A Delsarte–Yudin test of an eigenspace embedding of the U3(3) graph with all antipodes as a ground state of 1/r³ on S¹³

N = 72 classical particles lie on the unit sphere in ℝ¹⁴, and r is the chord between two. The energy E sums 1/r³ over all 2556 pairs, and E₀ is its minimum. The candidate is the vertices of the U3(3) graph, which is distance-regular with intersection array {14, 9; 1, 6}, projected on the eigenspace −4 of its adjacency matrix and normalized, together with their negatives.

Bounds are rounded outwards (lower ones down, upper ones up). Unlike other decimals, differences from a bound (also as percentages) use its printed value.

A vertex has 14, 21 others at graph distances 1, 2. The eigenvalue equation for the inner products t_i at distance i reads 14t₁ = −4, 1 + 4t₁ + 9t₂ = −4t₁, so they are −2/7, 1/7. Their squares sum to 18/7 over all vertices, which confirms the dimension 36/(18/7) = 14. The negatives repeat each count with the opposite sign.

With t = x·y = 1 − r²/2, a pair has f(t) = 1/(2 − 2t)^(3/2). The zonal polynomials of S¹³ are P₁ = t, P₂ = (14t² − 1)/13, P₃ = (16t³ − 3t)/13, P₄ = (96t⁴ − 32t² + 1)/65, … Decimals are calculated from unrounded values, and then rounded.
t | partners n | f | P₂ | P₃ | P₄
−1 | 1 | 0.125 | 1 | −1 | 1
−2/7 | 14 | 0.242515 | 1/91 | 166/4459 | −467/31213
−1/7 | 21 | 0.289379 | −5/91 | 131/4459 | 929/156065
1/7 | 21 | 0.445528 | −5/91 | −131/4459 | 929/156065
2/7 | 14 | 0.585662 | 1/91 | −166/4459 | −467/31213
So E/N = ½ Σ n f = 13.5763. The candidate's structure factors S_k = 1 + Σ n P_k are S₁ = 0, S₂ = 0, S₃ = 0, S₄ = 5832/3185, so it's a 3-design. Any configuration's S_k are sums of squares, and for h = Σ c_k P_k,
2E/N = 72c₀ − h(1) + Σ n (f − h) + Σ_(k≥1) c_k S_k.
A bound needs h ≤ f and c₁, c₂, … ≥ 0.

In an ideal 3-design, the 71 partners would have Σt = −1, Σt² = 29/7, Σt³ = −1. Gauss quadrature puts them at the roots of 399t² + 91t − 22, that is at −0.3751, 0.147, with weights 21.91, 49.09. Let h touch f nearby. The divided differences of f at −2/5, −2/5, 1/7, 1/7 are
order 0: 0.213434, 0.213434, 0.445528, 0.445528
order 1: 0.228679, 0.427543, 0.779674
order 2: 0.366328, 0.648664
order 3: 0.520093
Newton's products expand as
t + 2/5 = 2/5 + P₁
(t + 2/5)² = 81/350 + (4/5) P₁ + (13/14) P₂
(t + 2/5)²(t − 1/7) = 59/2450 + (653/2800) P₁ + (299/490) P₂ + (13/16) P₃
So h = 0.402209 + 0.643034 P₁ + 0.657524 P₂ + 0.422576 P₃. The slack f − h = (t + 2/5)²(t − 1/7)² f⁽⁴⁾(ξ)/24 is nonnegative, like every derivative of f. Hence E₀/N ≥ (72c₀ − h(1))/2 ≈ (72 × 0.402209 − 2.12534)/2, and
13.416 ≤ E₀/N ≤ 13.577.

These bounds differ by 0.161, which is 12% of the 1.32 saved over random positions. Of the slack, 41.0% comes from t = −1, 4.7% from t = −2/7, 18.1% from t = −1/7 and 36.2% from t = 2/7. The candidate is not a ground state: numerical descent reaches a verified E/N ≤ 13.450, which is below the candidate's E/N by 0.126, or 78% of the gap. So 13.416 ≤ E₀/N ≤ 13.450.

Lower degrees give 12.2 (degree 1, contacts at −0.014) and 12.93 (degree 2, contacts at −1, 0.045).